Free energy of the Ising ferromagnet on the hexagonal diamond lattice

The infinite hexagonal diamond lattice has sites A, B, C and D in each cell (x,y,z). The bonds are A–B, A–B(−1,0,0), A–B(0,−1,0), A–D(0,0,−1), B–C, C–D, C–D(1,0,0), C–D(0,1,0) and their translates, where a bare letter means cell 0. Each site has a spin + or −, and δᵢⱼ is 1 for equal spins and 0 otherwise. The Boltzmann weight has a factor (4/3)^δᵢⱼ for each bond. Up to a shift of the energy's zero, that is H = −ΣJσᵢσⱼ with βJ = 0.144. Z sums these weights on a box of N sites with free boundaries. Bound p = lim (ln Z)/N, which is −βf per site.

Bounds are rounded outwards (lower ones down, upper ones up), and the gaps between them come from the printed numbers.

The best product state found is uniform. By Gibbs–Bogoliubov, p is at least any state's entropy plus its mean log weight, here ln 2 + ln(4/3), so p ≥ 0.9808.

Order the sites by z, then y, then x, then letter, and write the weight as a product of one factor W per site, which depends on that site and on a few earlier ones, its shield. Summing over the last site turns its W into a number R(shield), and so on backwards, so each site multiplies Z by between min R and max R. Moving a positive factor from some sites in one W to their translates in another leaves p unchanged, and can make R more even. Each site is numbered 0, and its shield 1, 2, … is the first k of its list, but always includes those before the semicolon, with which it interacts.
A: B(−1,0,0), B(0,−1,0), D(0,0,−1); D(0,1,−1), B(1,−1,0), D(1,0,−1), C(−1,0,0), C(1,−1,0), C(0,−1,0), D(1,1,−1)
B: A; D(0,1,−1), B(1,−1,0), D(1,0,−1), C(−1,0,0), C(1,−1,0), C(0,−1,0), D(1,1,−1), D(0,2,−1), D(−1,2,−1)
C: B; C(−1,0,0), C(1,−1,0), C(0,−1,0), C(2,−1,0), D(1,1,−1), D(1,−1,0), D(0,1,−1), D(0,2,−1), D(−1,2,−1)
D: C, C(−1,0,0), C(0,−1,0); D(−1,0,0), D(1,−1,0), D(0,−1,0), C(1,−1,0), D(2,−1,0), D(−1,−1,0), D(1,−2,0)
Shield states are listed up to reversing all spins.

With nothing moved, only the sites that interact with site 0 matter.
A: W = (4/3)^(δ₀₁ + δ₀₂ + δ₀₃), so R(+++) = 64/27 + 1 = 91/27, R(++−) = R(+−+) = R(+−−) = 16/9 + 4/3 = 28/9.
B: W = (4/3)^δ₀₁, and R = 4/3 + 1 = 7/3 always.
C: W = (4/3)^δ₀₁, and R = 4/3 + 1 = 7/3 always.
D: W = (4/3)^(δ₀₁ + δ₀₂ + δ₀₃), so R(+++) = 64/27 + 1 = 91/27, R(++−) = R(+−+) = R(+−−) = 16/9 + 4/3 = 28/9.
Hence 28/9 × 7/3 × 7/3 × 28/9 ≤ e^(4p) ≤ 91/27 × 7/3 × 7/3 × 91/27, and 0.991 ≤ p ≤ 1.032.

At k = 3, move factors from 1,2 of A to 0,3 of B; 2,3 of A to 0,2 of B; 1,2 of D to 0,2 of C and 2,3 of D to 0,3 of C.
A: W = (4/3)^(δ₀₁ + δ₀₂ + δ₀₃) · (23/24)^(δ₁₂ + δ₂₃), so R(+++) = 2.177 + 0.918 = 3.095, R(++−) = R(+−−) = 1.70370 + 1.27778 ≈ 2.981, R(+−+) = 1.778 + 1.333 = 3.111.
B: W = (4/3)^δ₀₁ · (24/23)^(δ₀₂ + δ₀₃), so R(+++) = 1.452 + 1 = 2.452, R(++−) = R(+−+) = 1.3913 + 1.0435 ≈ 2.435, R(+−−) = 1.333 + 1.089 = 2.422.
C: W = (4/3)^δ₀₁ · (24/23)^(δ₀₂ + δ₀₃), so R(+++) = 1.452 + 1 = 2.452, R(++−) = R(+−+) = 1.3913 + 1.0435 ≈ 2.435, R(+−−) = 1.333 + 1.089 = 2.422.
D: W = (4/3)^(δ₀₁ + δ₀₂ + δ₀₃) · (23/24)^(δ₁₂ + δ₂₃), so R(+++) = 2.177 + 0.918 = 3.095, R(++−) = R(+−−) = 1.70370 + 1.27778 ≈ 2.981, R(+−+) = 1.778 + 1.333 = 3.111.
Hence, rounding outwards, 2.981 × 2.422 × 2.422 × 2.981 ≤ e^(4p) ≤ 3.112 × 2.452 × 2.452 × 3.112, and 0.988 ≤ p ≤ 1.017.

At k = 4, move factors from 1,2 of A to 0,3 of B; 1,3 of A to 0,4 of B; 2,3 of A to 0,2 of B; 1,2 of D to 0,2 of C; 1,3 of D to 0,4 of C and 2,3 of D to 0,3 of C.
A: W = (4/3)^(δ₀₁ + δ₀₂ + δ₀₃) · (49/51)^(δ₁₂ + δ₁₃ + δ₂₃), so R(++++) = R(+++−) = 2.1023 + 0.8869 = 2.9892, and otherwise R = 2.9891.
B: W = (4/3)^δ₀₁ · (51/49)^(δ₀₂ + δ₀₃ + δ₀₄), so R(++++) = 1.5034 + 1 = 2.5034, R(+++−) = R(++−+) = R(+−++) = 1.4444 + 1.0408 = 2.4852, R(++−−) = R(+−+−) = R(+−−+) = 1.3878 + 1.0833 = 2.4711, R(+−−−) = 1.3333 + 1.1275 = 2.4608.
C: W = (4/3)^δ₀₁ · (51/49)^(δ₀₂ + δ₀₃ + δ₀₄), so R(++++) = 1.5034 + 1 = 2.5034, R(+++−) = R(++−+) = R(+−++) = 1.4444 + 1.0408 = 2.4852, R(++−−) = R(+−+−) = R(+−−+) = 1.3878 + 1.0833 = 2.4711, R(+−−−) = 1.3333 + 1.1275 = 2.4608.
D: W = (4/3)^(δ₀₁ + δ₀₂ + δ₀₃) · (49/51)^(δ₁₂ + δ₁₃ + δ₂₃), so R(++++) = R(+++−) = 2.1023 + 0.8869 = 2.9892, and otherwise R = 2.9891.
Hence, rounding outwards, 2.9891 × 2.4608 × 2.4608 × 2.9891 ≤ e^(4p) ≤ 2.9893 × 2.5034 × 2.5034 × 2.9893, and 0.9977 ≤ p ≤ 1.0064.

Next, arbitrary moved factors are optimized for each side separately, the lower one by a local search. The upper bound is then the Markov entropy decomposition, which replaces the entropy per site by that of a site given its shield. Gaps are relative to Δ = p − 0.9808, the gain over uniformly random states, which is 0.0207 at the midpoint of the best bounds.
k | shield states | p ≥ | p ≤ | gap/Δ | time
1 | 10 | 0.991 | 1.032 | 198% | 0.06 s
2 | 12 | 0.991 | 1.015 | 116% | 0.07 s
3 | 16 | 0.991 | 1.015 | 116% | 0.08 s
4 | 32 | 0.9992 | 1.0042 | 24% | 0.07 s
6 | 128 | 1.0003 | 1.0028 | 12% | 0.1 s
8 | 512 | 1.00106 | 1.00196 | 4.3% | 0.3 s
10 | 2,048 | 1.00119 | 1.00177 | 2.8% | 1 s

The Bethe approximation, 1.00145, is not excluded by the bounds. At k = 8, the upper bound is 1.032 with nothing moved, no better with one-site factors, 1.00197 with pairs, no better with triples and 1.00196 with four-site factors, as with all factors.

The local distribution that attains the k = 10 upper bound has, uncertified, ⟨δᵢⱼ⟩ = 0.574, against 0.500 in the product state. With the weight (4/3)^(δᵢⱼ) changed to w^(δᵢⱼ), w = 80/63 gives p ≤ 0.94642 and w = 7/5 gives p ≤ 1.05842. As p is convex in ln w, with slope 2⟨δᵢⱼ⟩, chords to p ≥ 1.00119 prove 0.561 ≤ ⟨δᵢⱼ⟩ ≤ 0.587, averaged over bonds. For the entropy s = p − 2⟨δᵢⱼ⟩ ln(4/3) that means 0.663 ≤ s ≤ 0.679, out of ln 2 = 0.693.